Delsarte–Yudin and Cohn–Woo three-point bounds for 32 axes on ℝP³ with the frame potential (1 − r²)⁷

N = 32 undirected axes in ℝ⁴ act as classical particles. Two at an angle θ have the distance r = sin θ. (As unit quaternions they are orientations of a rigid body, and θ is half the rotation angle.) The energy E sums (1 − r²)⁷ over all 496 pairs, and E₀ is its minimum.

Bounds are rounded outwards (lower ones down, upper ones up). The percentages that pairs and triples leave or close come from the printed bounds, and shares of the slack are rounded so that they add up.

With t = cos²θ, a pair has f(t) = t⁷. The zonal polynomials of ℝP³ are P₁ = (4t − 1)/3, P₂ = (16t² − 12t + 1)/5, P₃ = (64t³ − 80t² + 24t − 1)/7, P₄ = (256t⁴ − 448t³ + 240t² − 40t + 1)/9, … By the addition theorem, each structure factor S_k = 1 + (1/16) Σ_pairs P_k(t) is a sum of squares. For h = Σ c_k P_k,
E = 512 c₀ − 16 h(1) + Σ_pairs (f − h) + 16 Σ_(k≥1) c_k S_k,
so E₀ ≥ 512 c₀ − 16 h(1) if h ≤ f and c₁, c₂, … ≥ 0.

Where should h touch f? The uniform moments are ⟨t^j⟩ = 1/4, 1/8, 5/64, 7/128, … If S₁ to S_m vanished, a particle's 31 partners would have Σ t^j = 32⟨t^j⟩ − 1 = 7, 3, 3/2, 3/4, … up to j = m. Rule m, the Gauss or Radau quadrature for these sums, puts w partners at each root t of a polynomial. As f's derivatives are nonnegative, its Hermite interpolant there is an h ≤ f. Each has c_k ≥ 0, and proves E₀ ≥ 16 Σ w f. The last column is the rule's own 1 + Σ w P_(m+1)(t), which no real configuration can make negative. All entries are calculated from the unrounded t and w.
m | polynomial | t (w) | f(t) | lower bound | S_(m+1)
1 | 31t − 7 | 7/31 (31) | 2.993×10⁻⁵ | 0.01 | −4.5
2 | t(7t − 3) | 0 (14.67), 3/7 (16.33) | 0, 0.002656 | 0.69 | −2.0
3 | 88t² − 51t + 3 | 0.066 (19.94), 0.513 (11.06) | 5.715×10⁻⁹, 0.009364 | 1.657 | 0.48
At m = 4, the rule has a root outside (0, 1). Rule 3 has S₅ = 4.0, S₆ = −1.2, S₇ = 1.1, S₈ = 1.2, S₉ = 1.5. Imposing S_k ≥ 0 up to k = 16 gives 1.757.

For an explicit h of degree 3, round the nodes to 0.05, 0.05, 0.5, 0.5 (doubled where h is tangent). Calculated unrounded and shown to 6 decimals (or to one digit where that would give 0), f's divided differences are
order 0: 8×10⁻¹⁰, 8×10⁻¹⁰, 0.007813, 0.007813
order 1: 1×10⁻⁷, 0.017361, 0.109375
order 2: 0.03858, 0.204475
order 3: 0.368656
h = 8×10⁻¹⁰ + (1×10⁻⁷)(t − 0.05) + 0.03858(t − 0.05)² + 0.368656(t − 0.05)²(t − 0.5)
= −0.000364 + 0.015497t − 0.182614t² + 0.368656t³
= 0.009484 + 0.064429 P₁ + 0.08694 P₂ + 0.040322 P₃.
Here f − h = (t − 0.05)²(t − 0.5)² f⁽⁴⁾(ξ)/24 ≥ 0, h(1) = 0.201175 and E₀ ≥ 1.63.

Could real particles follow rule 3? Call its shells A, B. The polynomials ℓ_a = Σ ℓ_ak P_k that are 1 on shell a and 0 on the others are 0.589 − 1.6791 P₁, 0.411 + 1.6791 P₁. Sums of their products would be uniform averages, so a pair in shell c, at t, would carry 32 Σ ℓ_ak ℓ_bk P_k(t)/n_k − ℓ_a(1)δ_bc − ℓ_b(1)δ_ac triangles with the other sides a and b, where n_k = 1, 9 counts harmonics. The table uses the unrounded t and ℓ.
ab on c | Gram determinant (best signs) | count
AA on A | 0.835 | 10.83
AB on A | 0.449 | 8.11
BB on A | 0.172 | 2.951
AA on B | 0.449 | 14.62
AB on B | 0.172 | 5.32
BB on B | 0.196 | 4.741
The counts aren't all integers.

For three distinct particles x, y, z let u = x·y, v = x·z, p = y·z − uv and q = (1 − u²)(1 − v²). The zonal polynomials of the azimuths about x become Q₀ = 1, Q₁ = p, Q₂ = (3p² − q)/2, Q₃ = (5p³ − 3pq)/2, Q₄ = (35p⁴ − 30p²q + 3q²)/8, Q₅ = (63p⁵ − 70p³q + 15pq²)/8, … Averaged over triples, for i, j of the parity of k, M_k[i, j] = 30⟨u^i v^j Q_k⟩ + ⟨u^(i+j) (1 − u²)^k⟩ is positive semidefinite, by the same addition theorem, and the Gram determinant requires q ≥ p². A semidefinite program adds this up to total degree D, and interval arithmetic verifies its bound.
D | moments | nearest shells t (w) with w > 0.06, uncertified | lower bound | seconds
12 | 33 | 0.02 (7.5), 0.11 (13), 0.52 (10.4) | no gain | 0.6
16 | 63 | 0.01 (5), 0.1 (15.6), 0.52 (10.4) | 1.764 | 0.7
20 | 107 | 0.01 (3.4), 0.06 (8.9), 0.13 (8.3), 0.43 (0.6), 0.53 (9.7) | 1.811 | 6.2
24 | 168 | 0.02 (6.4), 0.11 (14.3), 0.52 (10.2) | 1.828 | 30
At D = 16 and 24 the partners aren't all resolved into sharp shells. Each t is a group's mean, and the rms spread about the means is 0.02 and 0.03.

The best of 1000 numerical descents has, numerically, the same distances around every particle. Its pairs lie at t = 0 (×32), 0.015 (×64), 0.055 (×32), 0.090 (×128), 0.141 (×64), 0.283 (×16), 1/2 (×64), 0.522 (×64), 0.587 (×32), where f = 0, <10⁻¹², 1×10⁻⁹, 5×10⁻⁸, 1.134×10⁻⁶, 0.0001451, 0.007813, 0.01062, 0.02392 (at the unrounded t). Its verified energy gives 1.828 ≤ E₀ ≤ 1.948. Pairs alone leave 9.8% of the upper bound. Triples close 0% of that at D = 12, 3.7% at D = 16, 28.3% at D = 20 and 37.2% at D = 24, leaving 6.2%.

At D = 20 the gain over pairs (uncertified) falls to 84% without M₀, 24% without M₁, 30% without M₂, 4% without M₃, 52% without M₄ and 55% without M₅. It stays above 95% without q ≥ p². These tests don't cover the other constraints. At D = 24, S₁ to S₇ are 0.0018, 0.0092, 0.0085, 0.77, 3.0, 0.16, 0.042 in the relaxed optimum and 0, 0.037, 0, 0.83, 2.8, 0.25, 0.15 in the trial. On the trial, the certificate's slack comes from penalized triangles (26%), M₄ (25%), M₃ (20%), M₆ (11%), M₅ (7%), M₂ (7%) and smaller terms (4%).